Bounds on the magnetization curve of the spin-1 Heisenberg antiferromagnet on the dice lattice

Spins 1 sit on the infinite dice lattice (the dual of the tiling 3.6.3.6). Its 2D cell has three sites (A, B1, B2), and B1(1,0) is B1 shifted by (1,0) cells. Each cell's six bonds are equivalent, with J = 1: A–B1, A–B1(1,0), A–B1(0,1), A–B2, A–B2(−1,0), A–B2(0,−1).
H = Σ J Sᵢ·Sⱼ − h Σ Sᶻᵢ counts each bond once, with ħ = 1. Bound the ground-state energy per site e at every h ≥ 0, and the field h* at which all spins become polarized.

Decimal bounds and ranges are rounded outwards (lower ends down, upper ends up). Gaps come from the rounded bounds.

Let c be the mean of ⟨S·S⟩ over the bonds, and m that of ⟨Sᶻ⟩, which by site letter is m = (1/3)m(A) + (2/3)m(B). Then e = 2c − hm. A piece with total spin T has Tᶻ ≤ T, so any rising line under its levels, plotted against T, is an operator inequality in Tᶻ. Averaged over the piece's symmetry copies, it holds for these means in any state. S₁, S₂, … are a piece's spins as listed, and a sum of spins shares its letter with its quantum number.

The bond A–B1 has levels −2, −1, 1 at T = 0, 1, 2, so c ≥ max[−2, m(A) + m(B) − 2, 2m(A) + 2m(B) − 3].
(a) On the six-arm star {A, B1, B2, B1(1,0), B1(0,1), B2(−1,0), B2(0,−1)}, K = S₂+…+S₇ and T = S₁+K give S₁·K = (1/2)T(T+1) − (1/2)K(K+1) − 1. Its lowest level for each T is −2, −3, −4, −5, −6, −7, −1, 6 at T = 0, 1, 2, 3, 4, 5, 6, 7, and Tᶻ averages to m(A) + 6m(B). So
  6c ≥ max[−7, 6m(A) + 36m(B) − 37, 7m(A) + 42m(B) − 43].
(b) On the square {A, A(1,0), B2, B1(1,0)} (opposite corners first), K = S₁+S₂, L = S₃+S₄ and T = K+L give K·L = (1/2)T(T+1) − (1/2)L(L+1) − (1/2)K(K+1). Its lowest level for each T is −6, −5, −3, 0, 4 at T = 0, 1, 2, 3, 4, and Tᶻ averages to 2m(A) + 2m(B). So
  4c ≥ max[−6, 2m(A) + 2m(B) − 6, 4m(A) + 4m(B) − 7, 6m(A) + 6m(B) − 9, 8m(A) + 8m(B) − 12].

Minimizing e under these, with c ≤ 1, |m(A)| ≤ 1 and |m(B)| ≤ 1, gives a broken line:
h | optimal c | optimal m(A), m(B) | e ≥
0 to 6 | −7/6 | −3/10, 53/60 | −7/3 − (22/45)h
6 to 90/11 | −3/4 | 7/60, 53/60 | −3/2 − (113/180)h
90/11 to 315/37 | −1/6 | 7/15, 83/90 | −1/3 − (104/135)h
315/37 to 21/2 | 0 | 4/7, 13/14 | −(17/21)h
above 21/2 | 1 | 1, 1 | 2 − h
As e is concave in h, and its slope is at least −1, only the corners need proof, each by a positive combination of the inequalities:
  h = 0: e = 2c ≥ −7/3
  h = 6: e = (2/5)(c − m(A) − 6m(B)) + (8/5)(c − m(A) − m(B)) ≥ −37/15 − 14/5 = −79/15
  h = 90/11: e = (6/11)(c − m(A) − 6m(B)) + (8/11)(2c − 3m(A) − 3m(B)) ≥ −37/11 − 36/11 = −73/11
  h = 315/37: e = (3/37)(6c − 7m(A) − 42m(B)) + (28/37)(2c − 3m(A) − 3m(B)) ≥ −129/37 − 126/37 = −255/37
  h = 21/2: e = (7/5)(c − 2m(A) − 2m(B)) + (1/10)(6c − 7m(A) − 42m(B)) ≥ −21/5 − 43/10 = −17/2

Trial states give upper bounds. In the cone state the spins have azimuth 0° at A, 180° at B1, 180° at B2 in every cell, and one polar angle θ. So e ≤ −2 sin²θ + 2 cos²θ − h cos θ, which is least at cos θ = (1/8)h, up to 1.
State 1 has A down and the rest up: c = −1 and m = 1/3, so e ≤ −2 − (1/3)h.
State 2 has all spins up: c = 1 and m = 1, so e ≤ 2 − h.

The pieces are added one at a time below. Gaps are relative to 2.000, the size of the trial energy at h = 0. The last column is what the inequalities allow once e is at most the trial energy, before that is rounded.
h | e ≥ from bonds | with (a) | with (b) | e ≤ | gap | m over its saturated value
0 | −4.000 | −2.334 | −2.334 | −2.000 (state 1) | 17% | ≤ 0.55
2 | −4.667 | −3.445 | −3.312 | −2.666 (state 1) | 32% | 0.16 to 0.65
4 | −5.334 | −4.556 | −4.289 | −3.333 (state 1) | 48% | 0.25 to 0.79
6 | −6.000 | −5.667 | −5.267 | −4.250 (cone) | 51% | 0.31 to 0.95
8 | −7.334 | −6.889 | −6.523 | −6.000 (state 2) | 26% | 0.45 to 1.00
10 | −8.667 | −8.112 | −8.096 | −8.000 (state 2) | 4.8% | 0.75 to 1.00

Above h = 21/2 the lower bound equals the polarized state's energy, so h* ≤ 21/2. The cone is lower than that state up to h = 8. Small tilts εu, with u = 2, −1, −1 on A, B1, B2, do better. As Σ(uᵢ − uⱼ)² is 54, they change a cell's energy by ε²/2 times hΣSᵢuᵢ² − ΣJSᵢSⱼ(uᵢ − uⱼ)² = 6h − 54, which is negative for h < 9. So 9.000 ≤ h* ≤ 10.500.